Diffusion coefficient of a two-lane exclusion process

Each site of an infinite chain is a rung, with no particle (0), one in the upper (U) or lower (L) lane, or both (2). Strings of adjacent sites change at these rates:
U0 ⇌ 0U: 1 both ways
UL ⇌ 02: 1/2 both ways
20 ⇌ LU: 1/2 both ways
2L ⇌ L2: 1/4 both ways
L0 ⇌ 0L: 1 both ways
LU ⇌ 02: 1/2 both ways
20 ⇌ UL: 1/2 both ways
2U ⇌ U2: 1/4 both ways
U ⇌ L: 1/2 forward, 1/4 back
In equilibrium the sites are independent, and 0, U, L, 2 have probabilities 1/6, 1/6, 1/3, 1/3. Particles are conserved, so there is no gap: if nothing else is conserved, hydrodynamics predicts that a wave of small wave number k relaxes at the rate Dk². Bound the Green–Kubo coefficient D.

Bounds are rounded outwards (lower ones down, upper ones up). Percentages come from the printed bounds, and the one after “at least” is rounded down.

The density is 7/6, and the particle number's variance per site is χ = 17/36. By the Varadhan–Spohn formula, Dχ is the infimum of ΣPc(d + δG)². The sum is over the forward moves, of probability P, rate c and particle displacement d, and δG is the change in any weighted count G of local patterns. G = 0 gives Dχ ≤ (1/36) + (1/18)(1/2) + (1/18)(1/2) + (1/9)(1/4) + (1/18) + (1/18)(1/2) + (1/18)(1/2) + (1/18)(1/4) = 17/72, so D ≤ 1/2.

Upper bounds. Let N count a pattern, with * for any site. Scaling one count optimally removes b²/A, where b = ΣPc·d·δG and A = ΣPc·δG². For G = N(2L) − N(L2), the flux Pc splits by (d, δG), apart from (0, 0), as (0, −1): 1/54, (0, 1): 1/54, (1, −2): 1/108, (1, −1): 4/81, (1, 0): 13/108, (1, 1): 1/18, (1, 2): 1/648. The distinct gains from a pattern of up to 2 sites that contains no 0, alone or less its mirror image:
G | b | A | D ≤
N(U2) | 1/432 | 97/1296 | 0.4999
N(L2) | 1/216 | 7/72 | 0.4996
N(2U) − N(U2) | −1/216 | 185/1296 | 0.4997
N(2L) − N(L2) | −1/108 | 5/27 | 0.4991
Together, N(2L) − N(L2) and N(2U) − N(U2) have A = [[240,−110], [−110,185]]/1296 and b = (−1/108, −1/216). The weights −A⁻¹b = (0.0892, 0.0854) remove b·A⁻¹b, and give D ≤ 0.4975.

Lower bounds. Take other reversible rates a, of either sign, on the same moves, such that forward minus backward rates in a window equal h(window less its last site) − h(window less its first). Then ΣPa·δG = 0 for every G, and Cauchy–Schwarz gives Dχ ≥ (ΣPad)²/Σ(Pa²/c).
With each rule padded to 2 sites (an odd extra site goes on the right), take a = 8 for U0→0U, 5 for UL→02, 5 for 20→LU, 2 for 2L→L2, 8 for L0→0L, 5 for LU→02, 5 for 20→UL, 2 for 2U→U2, and otherwise 0. Then h = 8[U] + 8[L] + 10[2], where brackets test a pattern. So Dχ ≥ (19/9)²/(172/9), and D ≥ 361/731.

Optimizing over all patterns, or all such rates, within a window:
sites | independent choices of a | D ≥ | D ≤ | seconds
2 | 4 | 0.4941 | 0.49742 | 0.01
3 | 10 | 0.4941 | 0.49715 | 0.06
4 | 51 | 0.49676 | 0.49711 | 1
5 | 192 | 0.49690 | – | 3

So 0.49690 ≤ D ≤ 0.49711, a width of 0.042% of the upper bound. The uncorrelated estimate G = 0 is too high by at least 0.58%. With the same rates at other densities (a on 4 sites, G on 3):
density | bound from G = 0 | D ≥ | D ≤
31/110 | 0.8739 | 0.8728 | 0.8731
13/20 | 0.7106 | 0.7074 | 0.7081
45/28 | 0.3519 | 0.3507 | 0.3509
351/190 | 0.2861 | 0.2858 | 0.2860